The best order of 6 unequal line charges in a linear harmonic trap

6 classical particles move on the x axis: 3 of kind A (charge q = 1, trap energy 0.5x²), 1 of kind B (charge q = 3, trap energy 1.5x²), 1 of kind C (charge q = 6, trap energy 3x²) and 1 of kind D (charge q = 9, trap energy 4.5x²). A pair at distance r adds −qq′ ln r. Find the order in the ground state, and enclose its energy E₀.

Bounds, including the cost of other orders, are rounded outwards (lower ones down, upper ones up), and the closest rival's energy down and its slack up. Percentages come from the printed bounds.

Clusters first. Write each trap energy as kx²/2. The k total 21, so Lagrange's identity bounds the trap energy below by Σ_pairs kk′r²/42, and each pair can be minimized alone.
pair | number | energy | best r | minimum
AA | 3 | (1/42)r² − ln r | 4.583 | −1.0223
AB | 3 | (1/14)r² − 3 ln r | 4.583 | −3.0668
AC | 3 | (1/7)r² − 6 ln r | 4.583 | −6.1336
AD | 3 | (3/14)r² − 9 ln r | 4.583 | −9.2004
BC | 1 | (3/7)r² − 18 ln r | 4.583 | −18.4007
BD | 1 | (9/14)r² − 27 ln r | 4.583 | −27.6011
CD | 1 | (9/7)r² − 54 ln r | 4.583 | −55.2021
So E₀ ≥ −159.48. The sum of a triple's three such pair energies has the minimum (certified as below) AAA −2.720 (×1), ABA −6.601 (×3), ACA −12.633 (×3), ADA −18.723 (×3), ACB −25.927 (×3), ADB −38.007 (×3), ADC −67.325 (×3), BDC −92.496 (×1). Each pair lies in 4 triples, and dividing the total by 4 gives E₀ ≥ −150.72. The 15 clusters of 4, divided by 6, give −143.04. The 6 clusters of 5, divided by 4, give −137.04.

In a fixed order each pair energy is convex in x′ − x, so it lies above its tangent at trial positions, a constant force qq′/r. The particles then decouple. With G the net force on one from the others, minimizing kx²/2 − Gx gives E ≥ E_trial − Σ (kx − G)²/(2k) for that whole order. Take AACDBA at −5.2, −4.3, −2.4, 0.9, 3.7, 5.2. For each later particle, a row gives the distance, the pair energy and the force on that particle.
A₁ | 0.9, 0.1054, 1.111 | 2.8, −6.1777, 2.143 | 6.1, −16.2746, 1.475 | 8.9, −6.5582, 0.337 | 10.4, −2.3418, 0.096
A₂ | 1.9, −3.8511, 3.158 | 5.2, −14.8379, 1.731 | 8, −6.2383, 0.375 | 9.5, −2.2513, 0.105
C₃ | 3.3, −64.4718, 16.364 | 6.1, −32.5492, 2.951 | 7.6, −12.1689, 0.789
D₄ | 2.8, −27.7997, 9.643 | 4.3, −13.1275, 2.093
B₅ | 1.5, −1.2164, 2
particle | G | kx | slack
A₁ | −5.162 | −5.2 | 0.000722
A₂ | −4.258 | −4.3 | 0.000882
C₃ | −14.803 | −14.4 | 0.0135
D₄ | 7.834 | 8.1 | 0.00393
B₅ | 11.306 | 11.1 | 0.00707
A₆ | 5.083 | 5.2 | 0.00684
The rows' pair energies sum to −31.2469 − 27.1786 − 109.1899 − 40.9272 − 1.2164, and the trap adds 77.7450. The minimum for AACDBA is therefore in [−132.047, −132.014].

trial for AACDBA | lower | upper | gap/(Σ_pairs qq′)
equal spacing 2.1 from −5.65, matched to the equilibrium | −164 | −118 | 29%
equilibrium rounded to 0.1 | −132.047 | −132.014 | 0.021%
equilibrium rounded to 0.01 | −132.0290 | −132.0277 | 0.00083%
equilibrium rounded to 0.001 | −132.0281267 | −132.0281230 | 2.4×10⁻⁶%
Here Σ_pairs qq′ = 156. Measured from the final upper bound, the cluster bounds leave 18%, 12%, 7.1% and 3.2%.

The closest rival, AABDCA, taken at −5.26, −4.4, −3.14, −0.41, 2.95, 5.06, has the unbalanced forces −0.001, 0.004, 0.004, −0.025, 0.031, −0.003, so it can't go below its energy less its slack, −131.841 − 0.001 = −131.842. Certifying all 60 orders (up to reflection) at their equilibria, in interval arithmetic, took 0.07 s. The table has the lowest 14 and the highest two.
rank | order | spacings | E, at least
1 | AACDBA | 0.89, 1.87, 3.31, 2.83, 1.45 | −132.0281242
2 | AABDCA | 0.86, 1.26, 2.73, 3.36, 2.11 | −131.841
3 | AACDAB | 0.89, 1.87, 3.31, 2.22, 1.31 | −131.820
4 | ABADCA | 1.42, 1.22, 2.15, 3.36, 2.11 | −131.777
5 | AAADCB | 0.86, 0.79, 2.25, 3.29, 2.42 | −131.730
6 | ABDACA | 1.45, 2.82, 2.14, 1.74, 2.09 | −131.711
7 | AADCBA | 0.93, 2.41, 3.28, 2.29, 1.43 | −131.675
8 | AAACDB | 0.84, 0.76, 1.74, 3.29, 2.98 | −131.643
9 | AACADB | 0.89, 1.85, 1.70, 2.13, 2.97 | −131.533
10 | ACADAB | 2.09, 1.74, 2.14, 2.22, 1.31 | −131.502
11 | ACDAAB | 2.11, 3.36, 2.12, 0.71, 1.23 | −131.483
12 | AADCAB | 0.93, 2.40, 3.28, 1.71, 1.27 | −131.433
13 | AADACB | 0.92, 2.40, 2.13, 1.68, 2.40 | −131.347
14 | AABDAC | 0.86, 1.26, 2.72, 2.16, 1.79 | −131.189
59 | CBAAAD | 2.17, 1.00, 0.59, 0.61, 2.04 | −127.80
60 | CAAABD | 1.61, 0.61, 0.59, 1.00, 2.61 | −127.78
The first equilibrium's energy is at most −132.0281241. So −132.0281242 ≤ E₀ ≤ −132.0281241, and the ground state is AACDBA. Any inequivalent order costs at least 0.18 more, about 0.12% of Σ_pairs qq′.